Grand potential of free fermions on the edge-decorated cubic lattice with two types of bond at T = 1/2

The infinite edge-decorated cubic lattice has sites A, B, C and D in each cell (r₁,r₂,r₃). With a bare letter meaning cell 0, the bonds of type 1 are the translates of A–C, A–C(0,0,−1), B–C, B–C(−1,0,0) and C–D; those of type 2 are the translates of C–D(0,−1,0). Spinless fermions hop with the one-particle matrix h, whose elements are −1 on type 1 and −2 on type 2, with site energies −1 measured from the chemical potential. With Boltzmann's constant 1, bound W = −1/2 − T ln 2 − Ω, where Ω is the grand potential per site.

Bounds are rounded outwards (lower ones down, upper ones up), and the gaps between them come from the printed numbers. The factor by which the site weights grow is rounded up to a multiple of 1/2.

Over h's eigenvalues ε, Ω = ⟨ε⟩/2 − T⟨ln 2cosh(ε/2T)⟩. So W is the mean of g(x) = (1/2) ln cosh(√x) over the spectrum of x = h². As a sum of T ln(1 + x/ν²) over Matsubara frequencies ν, g has derivatives of alternating sign. The absolute entries of h map the site weights (2, 2, 4, 3) to (10, 10, 21, 15), at most 11/2 times as much, so x ≤ 121/4.

Summing the squares in a row of hᵏ gives the diagonal of h²ᵏ.
At A and B, h²: 3×1² = 3; h⁴: 3² + 4×2² + 8×1² = 33; h⁶: 2×13² + 7² + 2×6² + 8×3² + 4×2² + 6×1² = 553; h⁸: 2×44² + 2×34² + 33² + 2×20² + 6×17² + 4×8² + 10×4² + 22×2² + 20×1² = 10331.
At C, h²: 2² + 6×1² = 10; h⁴: 10² + 4² + 7×2² + 4×1² = 148; h⁶: 28² + 26² + 16² + 4×13² + 2×6² + 4² + 4×3² + 13×2² + 16×1² = 2584; h⁸: 148² + 88² + 56² + 2×48² + 4×44² + 4×24² + 16² + 13×8² + 26×4² + 4×2² + 4×1² = 48964.
At D, h²: 2² + 2×1² = 6; h⁴: 6² + 4² + 7×2² + 4×1² = 84; h⁶: 26² + 2×16² + 6×6² + 4² + 4×3² + 5×2² + 4×1² = 1480; h⁸: 88² + 84² + 56² + 2×40² + 4×34² + 4×20² + 16² + 5×8² + 4×5² + 10×4² + 24×2² + 12×1² = 28304.

For k = 0, 1, …, the moments mₖ = ⟨xᵏ⟩ begin 1, 11/2, 149/2, 2585/2, 48965/2, 974441/2, 20065553/2, 424109921/2. The means of (121/4 − x)xᵏ begin 99/4, 735/8, 7689/8, 116925/8, 2027001/8, 37645149/8.

A Gauss, Radau or Lobatto rule replaces the spectrum by a few weighted nodes with the same moments up to order K, fixing none, one or both ends of x's range as nodes. The others are the roots of a polynomial that is orthogonal under the weight which vanishes at those ends. The rule integrates a Hermite interpolant of g, whose remainder has one sign, so rules with a node at 0 give lower bounds and the others upper bounds.
K = 1: Lobatto gives (9/11) g(0) + (2/11) g(121/4), so W ≥ 0.436.
   Gauss gives g(11/2), so W ≤ 0.831.
K = 2: Radau gives (177/298) g(0) + (121/298) g(149/11), so W ≥ 0.606.
   Radau gives 0.9326 g(245/66) + (236/3503) g(121/4) ≈ 0.585 + 0.162, so W ≤ 0.747.
K = 3: Lobatto gives 0.5279 g(0) + 0.4438 g(2563/245) + 0.02834 g(121/4) ≈ 0 + 0.564 + 0.068, so W ≥ 0.632.
   Gauss, from the roots of 59x² − 1177x + 2078, gives 0.77907 g(1.9576) + 0.22093 g(17.992) ≈ 0.29804 + 0.39201, so W ≤ 0.691.
K = 4: Radau, from the roots of 1039x² − 25575x + 102260, gives 0.3814 g(0) + 0.4544 g(5.024) + 0.1642 g(19.59) ≈ 0 + 0.3543 + 0.3065, so W ≥ 0.660.
   Radau, from the roots of 109133x² − 1944415x + 2979906, gives 0.74546 g(1.6935) + 0.24509 g(16.123) + 0.009450 g(121/4) ≈ 0.2533 + 0.4072 + 0.0227, so W ≤ 0.684.
K = 5: Lobatto, from the roots of 496651x² − 10940915x + 35447316, gives 0.32591 g(0) + 0.47712 g(3.947) + 0.19244 g(18.08) + 0.0045304 g(121/4) ≈ 0 + 0.313 + 0.342 + 0.011, so W ≥ 0.666.
   Gauss, from the roots of 13001x³ − 435987x² + 3593026x − 4084404, gives 0.68157 g(1.3486) + 0.2125 g(10.99) + 0.1059 g(21.20) ≈ 0.1914 + 0.2787 + 0.2071, so W ≤ 0.678.

Gaps are relative to the last row's midpoint, W ≈ 0.675, and some odd K are skipped.
K | W ≥ | W ≤ | gap/W
6 | 0.6719 | 0.6762 | 0.64%
7 | 0.6731 | 0.6753 | 0.33%
8 | 0.67433 | 0.67511 | 0.12%
10 | 0.67480 | 0.67495 | 0.022%
12 | 0.674886 | 0.674915 | 0.0043%
14 | 0.6749006 | 0.6749073 | 0.00099%
These rules and 14 exact moments took 0.4 s. The high-temperature series begins 11/8 − 149/48 + 517/36 − 23783/288 ≈ −69.95, with growing terms. At K = 8, knowing only x ≤ 121/2 gives W ≤ 0.67520, and having no ceiling W ≤ 0.67527, which multiply the gap by 1.1 and 1.2.

The derivatives of ½√x tanh(√x/2T) and of √x alternate too. At K = 14, the first gives the energy −1.411844 ≤ ⟨H − μN⟩ ≤ −1.411787 per site, hence for the entropy s = (⟨H − μN⟩ − Ω)/T, 0.21926 ≤ s ≤ 0.21939. The second gives −1.4845 ≤ Ω ≤ −1.4826 at T = 0.